The Hartree–Fock weight in methyl isothiocyanate, from energy moments

Methyl isothiocyanate, C₂H₃NS, has the SMILES CN=C=S, whose order numbers its heavy atoms. The conformer taken has these (x, y, z) in Å and their images under x → −x: C1 (0, −0.13, 0.99), N2 (0, 0.21, −0.38), C3 (0, 0.25, −1.56), S4 (0, 0.32, −3.13), H on C1 (0.89, −0.71, 1.24), H on C1 (0, 0.78, 1.60). Ĥ is the Coulomb Hamiltonian of 22 electrons (16 more are frozen) in 13 orbitals: 8a′² 9a′² 10a′² 11a′² 2a″² 12a′² 13a′² 3a″² 14a′² 15a′² 4a″² of Hartree–Fock (RHF) in cc-pVDZ, and the lowest 2 of the 8 virtual combinations closest to the STO-3G space. Its rounded integrals define a finite-basis problem, not the continuum one. Energies are in mEh, with totals counted from E(RHF) = −529.456 Eh. The Fock levels are 8a′ −1295 (53% on N2), 9a′ −1064, 10a′ −993 (35% on S4), 11a′ −743 (39% on C1), 2a″ −654 (40% on C1), 12a′ −651 (40% on C1), 13a′ −580 (75% on S4), 3a″ −526 (34% on C3), 14a′ −525 (33% on C3), 15a′ −347 (72% on S4), 4a″ −346 (73% on S4), 16a′ 258 (55% on C3) and 5a″ 266 (55% on C3). Percentages are uncertified weights of orbitals on atoms and, below, of vectors in excitations i → a of the RHF determinant (only the largest are listed).

ψ is the lowest of 1226 ¹A′ states (in Cs), with energy E₀. Bound w = |⟨Φ|ψ⟩|², for the RHF determinant Φ, from its Lanczos coefficients a_k (diagonal) and b_k, which encode its energy moments, and a sharp floor under the second level. Bounds are rounded outwards. Widths are taken from the printed bounds; other table entries, intermediate steps and diagnostics use unrounded values.

As exceptions, (V/D)², the share of the variance and the share of the slack come from the printed numbers.

The second ¹A′ level (47% 15a′ → 16a′), rounded down, is β = 233. A verified Cholesky factorization of Ĥ − β plus a rank-one term proves that only ψ lies below it (this step needs the whole matrix, and is not timed below). So w is Φ's whole weight below 233. These are the heaviest excitations in ψ, each with the norm V and mean energy D of its part of ĤΦ, and the first-order weight (V/D)² (all uncertified):
excitation | coupling V | energy D | (V/D)² | weight in ψ
15a′ 4a″ → 16a′ 5a″ | 102 | 965 | 0.011 | 0.010
3a″ 14a′ → 16a′ 5a″ | 113 | 1182 | 0.0091 | 0.0064
3a″² → 5a″² | 80 | 1055 | 0.0058 | 0.0041
14a′² → 16a′² | 77 | 1048 | 0.0054 | 0.0038
15a′² → 16a′² | 64 | 876 | 0.0053 | 0.0038

Their V² make up 50% of the variance, b₁² = 282.29². With a₁ = 0, Cantelli's inequality gives w ≥ 233²/(233² + 282.29²) ≈ 0.405. Next, a₂ = 1434.44, so the Ritz values are 717.22 ∓ √(717.22² + 282.29²) = −53.55 and 1487.99. As E₀ is below the first, averaging (Ĥ − 1487.99)² in Φ gives w ≤ (282.29² + 1487.99²)/1541.54² ≈ 0.966 (Gauss). For the other side, the pivots of the Lanczos matrix minus β start from d₁ = −233, with d₂ = 1434.44 − 233 + 282.29²/233 = 1543.4. Closing the chain with a* = β + b₂²/d₂ = 233 + 635.79²/1543.4 = 494.9 makes β an eigenvalue, with the levels −94.5, 233 and 1790.9 (Gauss–Radau) and the lowest eigenvector (1, −0.3348, 0.3612). No spectrum with these moments has less weight below β (Chebyshev–Markov–Stieltjes), so w ≥ 1/(1 + 0.3348² + 0.3612²) ≈ 0.804.

Repeating this for 9 steps (7 ms to find a_k and b_k), the lowest levels also enclose E₀ (Lehmann, Ritz). The last column uses the uncertified w = 0.94768:
k | a_k | b_k | d_k | a* | E₀ ≥ | E₀ ≤ | w ≥ | w ≤ | width/(1 − w)
1 | 0 | 282 | −233 | −109 | −342.1 | 0 | 0.405 | 1 | 11
2 | 1434 | 636 | 1543 | 495 | −94.6 | −53.5 | 0.804 | 0.966 | 3.1
3 | 2296 | 919 | 1801 | 702 | −67.4 | −60.2 | 0.915 | 0.954 | 0.75
4 | 2552 | 1249 | 1850 | 1076 | −63.4 | −61.4 | 0.937 | 0.951 | 0.27
5 | 2888 | 1135 | 1811 | 944 | −62.32 | −61.81 | 0.9448 | 0.9486 | 0.073
6 | 2471 | 1245 | 1527 | 1249 | −62.09 | −61.92 | 0.9465 | 0.9481 | 0.031
7 | 3548 | 1661 | 2299 | 1434 | −62.012 | −61.952 | 0.94726 | 0.94784 | 0.011
8 | 3598 | 1581 | 2165 | 1388 | −61.985 | −61.963 | 0.94752 | 0.94775 | 0.0044
9 | 3357 | 1584 | 1970 | 1507 | −61.9756 | −61.9679 | 0.947620 | 0.947712 | 0.0018

At k = 3, 84% of the slack is in the lower bound, whose spectrum puts 0.047 at 233. The true second level has 1.9×10⁻⁹, and the heaviest excited levels have 0.0040 at 666 (37% 2a″ → 5a″), 0.0069 at 903 (20% 15a′ 4a″ → 16a′ 5a″) and 0.0062 at 1123 (20% 3a″ 14a′ → 16a′ 5a″), uncertified. Lowering β to 86 or −3 would leave w ≥ 0.837 or 0.525. Knowing E₀ = −61.97 would give Eckart's w ≥ 233/294.97 ≈ 0.789, and Gordon's w ≤ 1/(1 + (61.97/282.29)²) ≈ 0.955, and then [0.927, 0.950] at k = 2, [0.9439, 0.9482] at k = 3 and [0.9465, 0.9479] at k = 4.

Varying C3–S4 (moving its two sides rigidly), with new orbitals each time:
C3–S4 | b₁ | a₂ | b₂ | β | w ≥ (Cantelli) | w at k = 2 | w later | heaviest excitation
1.40 Å | 280 | 1471 | 648 | 258 | 0.458 | [0.827, 0.968] | [0.9480, 0.9511] at k = 5 | 1.3% 15a′ 4a″ → 16a′ 5a″
1.57 Å | 282 | 1434 | 636 | 233 | 0.405 | [0.804, 0.966] | [0.9448, 0.9486] at k = 5 | 1.0% 15a′ 4a″ → 16a′ 5a″
1.80 Å | 284 | 1418 | 613 | 226 | 0.386 | [0.802, 0.965] | [0.9464, 0.9496] at k = 5 | 0.91% 3a″ 14a′ → 16a′ 5a″